Ground-state phase diagram of the hard-core lattice gas on the rectangular lattice

The infinite rectangular lattice consists of the integer points (x, y), with metric R² = x² + 2y². Each site has an occupation n = 0 or 1, and H = Σ V nᵢnⱼ − Σ μ nᵢ, counting each pair once, with couplings labelled by symmetry class. No two particles may form a pair of class 1, 2, 3, 4 or 5.

class | R² | example | pairs per site
1 | 1 | (0,0) to (1,0) | 1
2 | 2 | (0,0) to (0,1) | 1
3 | 3 | (0,0) to (1,1) | 2
4 | 4 | (0,0) to (2,0) | 1
5 | 6 | (0,0) to (2,1) | 2
6 | 8 | (0,0) to (0,2) | 1
7 | 9 | (0,0) to (1,2) | 2

Bound the ground-state energy per site, E₀, for all real V₆, V₇ and μ.

With spatial averages θ = ⟨n⟩ and P = ⟨nᵢnⱼ⟩, the energy per site is E = −μθ + V₆P₆ + 2V₇P₇. An inequality that holds in every state of a small cluster can be averaged over all the cluster's symmetry images. That makes it a linear constraint on these moments in any configuration, periodic or not. Below, a, b, c, … are the values on a cluster's sites, in order, and brackets give the classes of their pairs.

On the 4-site cluster a (−1,0), b (0,0), c (1,0), d (0,2) [ab, ac, bc excluded; bd in class 6; ad, cd in 7], the integer N = a+b+c−d has ⟨N⟩ = 2θ and ⟨N²⟩ = 4θ − 2P₆ − 4P₇, so N(N−1) ≥ 0 gives L₁ = θ − P₆ − 2P₇ ≥ 0.
On the 10-site cluster a (−1,0), b (0,0), c (1,0), d (2,0), e (−1,1), f (0,1), g (1,1), k (2,1), l (0,2), m (1,2), add these lines, whose means follow the arrows:
  −(b + c + e + f + g + k + l + m) → −8θ
  bl + cm → 2P₆
  al + bm + cl + dm → 4P₇
  ek − ad → 0, in a further class 7′, with R² = 9
Over 25 allowed states the least sum is −1, so L₂ = 1 − 8θ + 2P₆ + 4P₇ ≥ 0.

These, with the obvious P₆ ≥ 0 and P₇ ≥ 0, enclose a polytope with 4 vertices. As E is linear, its least value at a vertex bounds E₀ from below.

vertex | k with Lₖ = 0 | θ | P₆ | P₇ | E
I | 1 | 0 | 0 | 0 | 0
II | 1, 2 | 1/6 | 1/6 | 0 | (V₆ − μ)/6
III | 1, 2 | 1/6 | 0 | 1/12 | (V₇ − μ)/6
IV | 2 | 1/8 | 0 | 0 | −μ/8

Periodic structures realize these:
I: the empty lattice.
II: particles only where 2x + 3y ≡ 0 mod 6 (6-site cell).
III: particles only where 2x − y ≡ 0 mod 6 (6-site cell).
IV: particles only at (0,0), with periods (2,2), (2,−2) (8-site cell).

As all 4 are realized, the bound is always exact. A realized vertex is a ground state wherever no adjacent vertex (in brackets) is lower:
I: V₆ ≥ μ (II), V₇ ≥ μ (III), μ ≤ 0 (IV).
II: μ ≥ V₆ (I), V₇ ≥ V₆ (III), μ ≥ 4V₆ (IV).
III: μ ≥ V₇ (I), V₆ ≥ V₇ (II), μ ≥ 4V₇ (IV).
IV: μ ≥ 0 (I), 4V₆ ≥ μ (II), 4V₇ ≥ μ (III).

The last table starts from the box in which each moment has its own range, and admits the Lₖ by cluster size. It counts the region's vertices and those that a structure realizes. The searches whose results were kept took 0.1 s, with candidate clusters and inequalities already listed.

inequalities | vertices | realized | relative volume
none | 8 | 1 | 3460
up to 4 sites | 4 | 1 | 288
up to 10 sites | 4 | 4 | 1.00